Weighted clusters for the spin-1/2 Heisenberg model in a field on a 1/9-depleted triangular lattice, J = (1, 0.2, 1), h = 1.5

Spins 1/2 sit on an infinite triangular lattice with 1/9 of its sites removed. Its 2D cell has eight sites (A1, A2, B1 to B6), and B2(1,0) is B2 shifted by (1,0) cells. Each cell's 21 bonds form three symmetry classes:
class 1, J₁ = 1: B1–B2(1,0), B1–B4, B2–B6, B3–B5, B3–B6(0,1), B4–B5(1,−1) (making hexagons)
class 2, J₂ = 0.2: A1–B1, A1–B2, A1–B3, A1–B4, A1–B5, A1–B6, A2–B1, A2–B2(1,0), A2–B3, A2–B4(0,1), A2–B5(1,0), A2–B6(0,1) (making a connected net)
class 3, J₃ = 1: B1–B3, B2–B5, B4–B6 (making dimers)
H = Σ J Sᵢ·Sⱼ − h Σ Sᶻᵢ counts each bond once, with h = 1.5 and ħ = 1. Bound the ground-state energy per site, e.

Bounds are rounded outwards (lower ones down, upper ones up), and the levels in the term-by-term sum down. Unless stated otherwise, gaps and percentages come from the printed numbers.

Let c₁, c₂, c₃ be the means of ⟨S·S⟩ over each class and m(A), m(B) those of ⟨Sᶻ⟩ over each letter's sites. Then e = 0.75 c₁ + 0.3 c₂ + 0.375 c₃ − 0.375 m(A) − 1.125 m(B). Let each bond take the field 1.25 |J| from an A site and (15/34)|J| from a B site. One bond splits by its total Sᶻ, with levels −0.75, 0.25, −13/68, 47/68 in classes 1 and 3; −0.05 ± √(0.1² + (11/136)²), −81/680, 149/680 in class 2. Term by term, e ≥ −(9/8) × 0.75 − (3/2) × 0.1787 = −1.1118.

Any state bounds e from above. These repeat a unit along the given cell vectors, perhaps with commuting or disjoint gates on top, so that interval arithmetic can evaluate them on the infinite lattice.
optimized unit | repeated by | e ≤
eight unentangled spins | (1,0) (0,1) | −0.5743
eight spins with 21 commuting gates exp(−iθSᶻSᶻ), one a bond, in local axes | (1,0) (0,1) | −0.6464
one 16-site and one 8-site cluster | (1,1) (1,−2) | −0.6377
one 16-site and one 8-site cluster joined by four 4-site gates | (1,1) (1,−2) | −0.6608

For Anderson's cluster bound, spread one cell's total couplings, 6 for c₁, 2.4 for c₂, 3 for c₃, −3 for m(A) and −9 for m(B), over the matching terms in a cluster, to make an operator W. Averaged over its symmetry copies, ⟨W⟩ = 8e in the ground state, so e ≥ λ/8 for its lowest eigenvalue λ. The weights can be tuned, and other terms added with weights that cancel over equivalent places, since neither changes that average. These are six of 50 clusters tried with tuned weights, each the best trade-off of bound and simplicity in its size range, except IV, picked as a weaker contrast:
I, B1 with its five neighbours: B1, B3, A1, A2, B4, B2(1,0)
II, a class-3 bond with its six neighbours: B1, B3, A1, A2, B4, B5, B2(1,0), B6(0,1)
III, a class-1 bond with six of its seven neighbours and two further sites: B1, B2(1,0), B4, B6(1,0), A1, A1(1,0), B3, B5(1,0), B5, B3(1,0)
IV, A1 with its six neighbours and three further sites: A1, B1, B2, B3, B4, B5, B6, A2, A2(−1,0), A2(0,−1)
V, a class-1 bond with six of its seven neighbours and four further sites: B1, B2(1,0), B4, B6(1,0), A1, A1(1,0), B3, B5(1,0), B5, B3(1,0), B4(0,1), B6(0,1)
VI, a class-1 bond with its seven neighbours and four further sites: B1, B2(1,0), A2, B3, B5(1,0), A1, A1(1,0), B4, B6(1,0), B5, B3(1,0), B3(1,−1), B5(1,−1)

The table has certified lower bounds on e, with the number of free weights in brackets. The gap is from a row's best bound to the best trial state's energy, relative to that energy's magnitude, 0.6608.
cluster | sites | bonds by class | equal weights | tuned weights | added pair terms | added three-site terms | gap | seconds
I | 6 | 2+6+1 | −0.9087 | −0.7319 (4) | −0.7318 (8) | −0.7316 (13) | 11% | 0.4
II | 8 | 4+8+1 | −0.8400 | −0.7138 (2) | −0.7138 (4) | −0.7137 (5) | 8.0% | 1
III | 10 | 5+8+2 | −0.7794 | −0.7059 (8) | −0.6941 (24) | −0.6913 (53) | 4.6% | 3
IV | 10 | 3+12+3 | −0.7759 | −0.7742 (2) | −0.7742 (4) | −0.7742 (8) | 17% | 0.7
V | 12 | 7+8+3 | −0.7551 | −0.6928 (11) | −0.6841 (49) | not run | 3.5% | 5
VI | 13 | 8+12+2 | −0.7903 | −0.6999 (14) | −0.6884 (58) | not run | 4.2% | 12
On V, tuned weights close 66% of the gap from −0.7551 and added pair terms 9.2%. The 8 sites of II beat the 10 of IV by 0.0605.

Number the sites of V from 1 to 12. Each row's terms share its weight evenly.
for | terms | equal weight | mean in a ground state of that W | tuned weight
c₁ | 1–2 | 6/7 | −0.377 | 1.93
c₁ | 1–3, 2–4 | 12/7 | −0.212 | 1.86
c₁ | 7–9, 8–10 | 12/7 | −0.250 | 1.01
c₁ | 7–12, 8–11 | 12/7 | −0.407 | 1.2
c₂ | 1–5, 2–6 | 0.6 | 0.018 | 0.72
c₂ | 3–5, 4–6 | 0.6 | 0.204 | 0.55
c₂ | 5–7, 6–8 | 0.6 | −0.021 | 0.62
c₂ | 5–9, 6–10 | 0.6 | 0.210 | 0.51
c₃ | 1–7, 2–8 | 2 | −0.415 | 2.76
c₃ | 11–12 | 1 | −0.346 | 0.24
m(A) | 5, 6 | −3 | 0.499 | −3
m(B) | 1, 2 | −1.8 | 0.047 | −4.2
m(B) | 3, 4 | −1.8 | 0.405 | −1.01
m(B) | 7, 8 | −1.8 | −0.021 | −2.46
m(B) | 9, 10 | −1.8 | 0.414 | −0.65
m(B) | 11, 12 | −1.8 | 0.155 | −0.68
Equal weights let m(B) be −0.021 on site 7 but 0.414 on the equivalent site 9. Tuning gives these two terms the weights −1.2 and −0.33, and both means become 0.133 in a mixture of the tuned W's lowest states. For total Sᶻ = 1, 2, 3, 4, 5, W's lowest levels are −5.4403, −5.5419, −5.5420, −5.3715, −4.8009, and no other sector goes below the least of them. With these rounded weights, interval Cholesky factorization proves W ≥ −5.5420, so e ≥ −0.6928.

That optimum still tells apart operators that the lattice makes equivalent. Added terms equalize the sets (a), (b) and (c) in turn, each the best of up to four tried, using four of the 38 further free weights.
set | added terms | mean just before its turn | weight
(a) | SˣSˣ + SʸSʸ on 1–11, 2–12 | −0.145 | 0.23
(a) | SˣSˣ + SʸSʸ on 3–9, 4–10 | −0.218 | −0.61
(a) | SˣSˣ + SʸSʸ on 7–8 | −0.131 | 0.38
(b) | SˣSˣ + SʸSʸ on 1–10, 2–9 | −0.150 | 0.45
(b) | SˣSˣ + SʸSʸ on 3–12, 4–11 | −0.194 | −0.45
(c) | SˣSˣ + SʸSʸ on 1–4, 2–3 | 0.175 | −0.33
(c) | SˣSˣ + SʸSʸ on 9–12, 10–11 | 0.250 | 0.33
The 16 earlier weights are now 1.8, 1.69, 1.21, 1.3, 0.86, 0.49, 0.69, 0.36, 2.89, 0.11, −3, −4.25, −0.74, −2.9, −0.56, −0.55. With this rounding, W ≥ −5.4943, so e ≥ −0.6868, a gain of 0.006. With unrounded weights, the three steps bring 57.7%, 16.5% and 25.8% of the gain. The table's −0.6841 comes from a separate certificate, with all 49 free weights tuned to seven decimals.

The best lower bound is the table's entry for V with added pair terms, whose certificate isn't printed. So −0.6841 ≤ e ≤ −0.6608, which is 0.0865 to 0.1098 below the unentangled state's −0.5743. Diagonalizing 16 sites with periods (1,0) (1,−2) gives an uncertified −0.6766.
uncertified mean | optimum of cluster V | best trial state | difference × coefficient in e
c₁ | −0.3243 | −0.2914 | 0.0247
c₂ | 0.0667 | 0.0741 | 0.0022
c₃ | −0.3052 | −0.2899 | 0.0057
m(A) | 0.4988 | 0.4998 | −0.0004
m(B) | 0.1416 | 0.1496 | −0.0090
The last column adds up to 0.0232, which differs from cluster V's gap of 0.0233 owing to rounding.

Retuning cluster V, without added terms, at other values of h gives these bounds, beside some of its uncertified means:
h | e ≥ | m(A) | m(B)
0 | −0.4531 | 0.00 | 0.00
0.5 | −0.5126 | 0.49 | 0.01
1 | −0.5915 | 0.50 | 0.08
2 | −0.8206 | 0.50 | 0.20
2.5 | −0.9729 | 0.50 | 0.29
3.5 | −1.3938 | 0.50 | 0.50
Used as a trial state at another h, the original ground state has energy e + (−0.25 m(A) − 0.75 m(B))(h − 1.5), which can't be below that row's bound. Since e ≤ −0.6608, h = 2.5 gives 0.25 m(A) + 0.75 m(B) ≤ (−0.9729 + 0.6608)/(−1) ≤ 0.313 and h = 0.5 gives 0.25 m(A) + 0.75 m(B) ≥ (−0.5126 + 0.6608)/1 ≥ 0.148.